Three electrons in a tilted lattice of three wells, in one dimension

Three electrons (ħ = m = 1) move in the continuum between hard walls at x = ±6, in the potential v(x) = −cos(πx/2) + 0.1x. They have the softened Coulomb repulsion w(r) = 1/√(r² + 0.25). E is the lowest doublet, and E′ the lowest quartet.

Bounds, including those on w, one-electron levels and Onsager's cost, are rounded outwards (lower ones down, upper ones up). Gaps come from the printed numbers.

The lowest one-electron levels are:
orbital | free wavenumber | energy to first order in v | certified at least
1 | (1/12)π | 0.034 + 0 | −0.689
2 | (1/6)π | 0.137 + 0 | −0.307
3 | (1/4)π | 0.308 − 0.500 | 0.103
4 | (1/3)π | 0.548 + 0 | 0.576
5 | (5/12)π | 0.857 + 0 | 0.917
6 | (1/2)π | 1.234 + 0 | 1.346
Dropping w gives E ≥ −2 × 0.689 − 0.307 = −1.685, and w ≥ w(12) ≥ 0.083 for each of three pairs raises that to −1.436.

Onsager: w is positive definite, so the three electrons with countercharges 1, 0.7 and 0.5 at −4, 0 and 4 have energy ≥ 0, self-terms included. In place of their repulsion, v gains w(|x + 4|) + 0.7w(|x|) + 0.5w(|x − 4|), at a cost of ½(3 + 1² + 0.7² + 0.5²)w(0) + 1.05w(4) + 0.5w(8) ≤ 5.063. The new levels give E ≥ 2 × 0.966 + 1.068 − 5.063 = −2.063, worse than dropping w.

A preliminary trial state gives E ≤ −0.23. Bazley's inequality w ≥ P[P(w + c)⁻¹P]⁻¹P − c holds for any projection P and shift c > 0. If P keeps the orbital products with energy under the cutoff −0.23 + 3c, all others stay at or above −0.23, and a finite matrix gives the bound. Projected singly, the pairs in the orbitals (1,1,2), even or odd under exchange, would trade means for harmonic means:
pair | number | ⟨w⟩ | 1/⟨1/(w + 0.02)⟩ − 0.02
(1,1) even | 1 | 1.302 | 1.097
(1,2) odd | 1.5 | 0.272 − 0.004 ≈ 0.268 | 0.253
(1,2) even | 0.5 | 0.272 + 0.004 ≈ 0.276 | 0.254
First order is about −1.685 + 1.302 + 1.5 × 0.268 + 0.5 × 0.276 ≈ 0.157. The cutoff −0.17 keeps eleven doublets and gives −0.263. The best trial state's main configurations in the first eight orbitals have these uncertified weights.
orbitals | energy | in that matrix's lowest state | in the best trial state
(1,2,3) | −0.689 − 0.307 + 0.103 = −0.893 | 0.9838 | 0.9773
(1,1,3) | −2 × 0.689 + 0.103 = −1.275 | 0.0098 | 0.0107
(1,2,2) | −0.689 − 2 × 0.307 = −1.303 | 0.0033 | 0.0039
(2,3,4) | −0.307 + 0.103 + 0.576 = 0.372 | left out | 0.0019
(2,2,3) | −2 × 0.307 + 0.103 = −0.511 | 0.0019 | 0.0015
(1,2,6) | −0.689 − 0.307 + 1.346 = 0.350 | left out | 0.0015
(1,2,5) | −0.689 − 0.307 + 0.917 = −0.079 | left out | 0.0012
all others | – | 0.0012 | 0.0020

Rayleigh–Ritz gives upper bounds, and gaps are relative to w's effect, 1.45.
c | cutoff | states | lower | upper | gap | time
0.02 | −0.17 | 11 | −0.263 | −0.229 | 2.3% | 60 ms
0.3 | 0.67 | 27 | −0.2395 | −0.2370 | 0.17% | 70 ms
1 | 2.77 | 115 | −0.238204 | −0.238135 | 0.0048% | 90 ms
2 | 5.77 | 340 | −0.238168 | −0.238151 | 0.0012% | 0.20 s
At the fixed cutoff 2.77, c = 0.05 gives −0.238286, c = 0.5 gives −0.238229, c = 1 gives −0.238204 and c = 1.1 gives only the omitted states' 2.77 − 3 × 1.1 = −0.53. Altogether −0.238168 ≤ E ≤ −0.238151.

The same method encloses the other state.
state | bound without w | main orbitals and weight | lower | upper | minus E
lowest quartet | −0.893 | (1,2,3), 99% | −0.2366340 | −0.2366290 | [0.0015170, 0.0015390]

Other repulsions give:
w | E | E′ − E
0.1/√(r² + 0.25) | [−1.49979, −1.49971] | [0.67403, 0.67412]
0.25/√(r² + 0.25) | [−1.22783, −1.22744] | [0.50071, 0.50111]
0.5/√(r² + 0.25) | [−0.7828, −0.7816] | [0.21905, 0.22026]
1.5/√(r² + 0.25) | [0.08574, 0.08575] | [0.00067, 0.00069]